12 repelling beads joined by 11 springs into a tree

Classical beads a to l move in three dimensions. Each of the springs ab, bc, cd, ck, de, dh, ef, eg, hi, hj, kl has the energy r²/2, and each of the 66 pairs of beads adds 1/r, r being their distance. Springs can cross. Enclose the lowest energy E₀.

Bounds are rounded outwards (lower ones down, upper ones up), the best c down, and energies in other dimensions up. Unless stated otherwise, gaps come from the printed bounds.

For any w > 0, 1/r ≥ m(w) − wr²/2 with m = (3/2)w^(1/3), and equality at w = 1/r³. Giving each pair a weight w leaves Σ m(w) plus a quadratic form in the positions, with the matrix Ω = L − L(w), where L is the springs' graph Laplacian and L(w) that of the weights. So Ω ⪰ 0 proves E₀ ≥ Σ m(w).

Equal weights. The degrees are 1, 2, 3, 3, 3, 1, 1, 3, 1, 1, 2, 1, and det(λ − L) = λ(λ − 1)²(λ − 4)(λ² − 3λ + 1)(λ² − 4λ + 1)(λ⁴ − 9λ³ + 24λ² − 21λ + 3). Its lowest nonzero root, 0.17595, must cover the eigenvalue 12w of L(w), so w = 0.01466 (rounded down) and E₀ ≥ 24.22.

Paths. There are 11, 14, 16, 17, 8 pairs at graph distances D = 1, 2, 3, 4, 5. Try w = c/D³. By Cauchy–Schwarz a pair's r² is at most D times the sum of r² along a shortest path, so it loads each spring there by c/D², shared equally among such paths. The loads, divided by c, are
cd: 1 + 4/4 + 10/9 + 12/16 + 8/25 = 4.1811
de dh: 1 + 4/4 + 8/9 + 10/16 + 4/25 = 3.6739
bc ck: 1 + 3/4 + 5/9 + 7/16 + 4/25 = 2.9031
ef eg hi hj: 1 + 2/4 + 2/9 + 4/16 + 2/25 = 2.0522
ab kl: 1 + 1/4 + 2/9 + 3/16 + 4/25 = 1.8197
Loads up to 1 keep Ω ⪰ 0, so c ≈ 0.2392. The unrounded c gives m ≈ 0.9311, 0.4655, 0.3104, 0.2328, 0.1862 and E₀ ≥ 27.17. Testing Ω directly allows c = 0.3541, for 30.96.

Free weights. E is convex in the Gram matrix of the beads, so its minimum in 11 dimensions is easy to find, and its unrounded distances give the best w, here rounded down.
pairs | D | r | w | m | r in 3D
ab kl | 1 | 1.193 | 0.588 | 1.25666 | 1.19
bc ck | 1 | 1.471 | 0.314 | 1.01953 | 1.47
cd | 1 | 1.822 | 0.165 | 0.82272 | 1.82
de dh | 1 | 1.686 | 0.208 | 0.88875 | 1.69
ef eg hi hj | 1 | 1.256 | 0.504 | 1.19372 | 1.26
ac cl | 2 | 2.664 | 0.0528 | 0.56273 | 2.66
bd dk | 2 | 2.998 | 0.0371 | 0.50028 | 3.00
bk | 2 | 2.228 | 0.0904 | 0.67321 | 2.22
ce ch | 2 | 3.100 | 0.0335 | 0.48355 | 3.10
df dg di dj | 2 | 2.725 | 0.0494 | 0.55039 | 2.73
eh | 2 | 2.790 | 0.046 | 0.53746 | 2.79
fg ij | 2 | 1.769 | 0.18 | 0.84693 | 1.76
ad dl | 3 | 4.109 | 0.0144 | 0.36493 | 4.12
ak bl | 3 | 3.205 | 0.0303 | 0.46763 | 3.19
be bh ek hk | 3 | 4.135 | 0.0141 | 0.36238 | 4.14
cf cg ci cj | 3 | 4.006 | 0.0155 | 0.37400 | 4.01
ei ej fh gh | 3 | 3.667 | 0.0202 | 0.40852 | 3.67
ae ah el hl | 4 | 5.152 | 0.00731 | 0.29111 | 5.16
al | 4 | 3.972 | 0.0159 | 0.37719 | 3.95
bf bg bi bj fk gk ik jk | 4 | 4.951 | 0.00823 | 0.30285 | 4.76–5.15
fi fj gi gj | 4 | 4.435 | 0.0114 | 0.33759 | 4.26–4.61
af ag ai aj fl gl il jl | 5 | 5.898 | 0.00487 | 0.25425 | 5.61–6.20
Ω has the diagonal 0.265, 0.879, 1.972, 2.118, 1.621, 0.182, 0.182, 1.621, 0.182, 0.182, 0.879, 0.265, and exact elimination finds only the positive pivots 0.265, 0.237, 0.426, 0.996, 1.18, 0.004, 0.003, 0.121, 0.001, 0.0008, 0.004. So E₀ ≥ 33.720. Weights of 14 digits (0.01 s) give 33.739, and with the best of 150 descents in 3D,
33.739 ≤ E₀ ≤ 33.751.

Relative to the upper bound, the gap is 28% with equal weights, 19% with paths, 8.3% with the best c and 0.036% with free weights. The relaxed optimum spans 5 dimensions (numerically), with Σx² = 51.0, 22.0, 10.4, 1.56, 1.56 along its principal axes. The trial has Σx² = 51.3, 22.1, 13.4. Of the gap, from unrounded values, 0.2% is the quadratic form Ω, and the tangents lose 99.8%, led by the rows of af (45.5%), bf (34.3%) and fi (18.7%). The best energies found in 1D (48.693) and in 2D (33.922) obey the same bound.